A strict-correlation bound on the ground state of two electrons hopping on 7 sites of a body-centred cubic lattice

A finite lattice model has two spin-polarized electrons, at most one per site. With coordinates in units of 1/√3, the sites are A (1,1,0), B (2,0,1), C (0,2,1), D (2,2,1), E (1,1,2), F (1,3,2), G (0,2,3). The softened Coulomb pair energy 200/√(r² + 1) is rounded to w = 141, 131, 104, 93, 89 at squared distances r² = 1, 4/3, 8/3, 11/3, 4. An attraction −w to F (−200 on the site itself) gives the rounded site energies v = A −104, B −93, C −141, D −141, E −131, F −200, G −141. With n_i counting the particles on site i, the Hamiltonian is Ĥ = T + Σ v_i n_i + W, where W is the total repulsion and T hops with amplitude −t = −50 along the bonds AB, AC, AD, BE, CE, CF, DE, DF, EG, FG. E₀ is its lowest eigenvalue.

Bounds are rounded outwards (lower ones down, upper ones up). Gaps come from the printed numbers.

The pair energies are
    B   C   D   E   F   G
A 141 141 141 131 104  93
B     104 131 141  93  89
C         131 141 141 131
D             141 141 104
E                 131 141
F                     141

Upper bounds. Without hopping, a best configuration (list of occupied sites) is AF, with repulsion 104 and site energy −304, so E₀ ≤ −200. A trial vector from diagonalizing 21 states gives E₀ ≤ −368.28, with ⟨n⟩ = A 0.30, B 0.26, C 0.15, D 0.16, E 0.22, F 0.70, G 0.20 (rounding makes them total 1.99). Gaps are relative to the 168.28 that hopping gains.

Lower bounds. For any potential u, Ĥ = (T + Σ (v_i + u_i) n_i) + (W − Σ u_i n_i). The first part describes free fermions, and is at least the sum of its lowest filled levels, which are rounded down here. The second is classical, and is at least its minimum over the 21 configurations.
1. Take u = 0. The filled levels sum to −294.84 − 192.94 = −487.78. The classical minimum is 89, at BG. So E₀ ≥ −398.78 (gap 18%).
2. Take u = −v, which leaves bare hopping. The filled levels sum to −148.09 − 50.00 = −198.09. The classical minimum is 104 − 304 = −200, at AF (tied with BF, CF, DF, EF and FG). So E₀ ≥ −398.09 (gap 18%).
3. Take the mean field of the trial occupations, Σ_{j≠i} w_ij ⟨n_j⟩, rounded and shifted: u = (45, 37, 90, 91, 84, 0, 61). The filled levels sum to −255.53 − 152.95 = −408.48. The classical minimum is 131 − 181 = −50, at CD. So E₀ ≥ −458.48 (gap 54%).
4. Maximize over u, which is Kohn–Sham theory with the strictly correlated functional, and round: u = (11, 0, 48, 24, 38, 38, 25). The filled levels sum to −262.28 − 168.90 = −431.18. The classical minimum is 104 − 49 = 55, at AF (tied with BF, CE, CF, DG and EF). So E₀ ≥ −376.18 (gap 4.7%).

Before u is rounded, mixtures of the free ground states and of the classical minima share one density, A 0.31, B 0.27, C 0.14, D 0.20, E 0.22, F 0.66, G 0.20 (uncertified). The determinant of the filled levels is itself a trial state, with energy at most −367.0. The gap of 7.90 has two sources: the trial vector lies 1.06 above step 4's sum of levels and 6.84 above its classical minimum. Eight of the vector's likeliest configurations are
configuration | repulsion W | Σu | W − Σu above its minimum | probability
AF | 104 | 49 | 0 | 0.199
BF | 93 | 38 | 0 | 0.160
EF | 131 | 76 | 0 | 0.160
DF | 141 | 62 | 24 | 0.094
CF | 141 | 86 | 0 | 0.086
AG | 93 | 36 | 2 | 0.061
BG | 89 | 25 | 9 | 0.045
EG | 141 | 63 | 23 | 0.039

Changing the hopping, with u optimized anew and each gap relative to that hopping's gain:
t | E₀ ≥, with u = 0 | E₀ ≥, best u | E₀ ≤ | gap
3 | −254.6 | −208.403 | −207.932 | 5.9%
8 | −264.6 | −224.43 | −222.18 | 10%
30 | −328.8 | −301.34 | −295.00 | 6.7%
50 | −398.8 | −376.18 | −368.28 | 4.7%
80 | −511.2 | −491.61 | −482.68 | 3.2%
300 | −1374.8 | −1357.29 | −1347.59 | 0.85%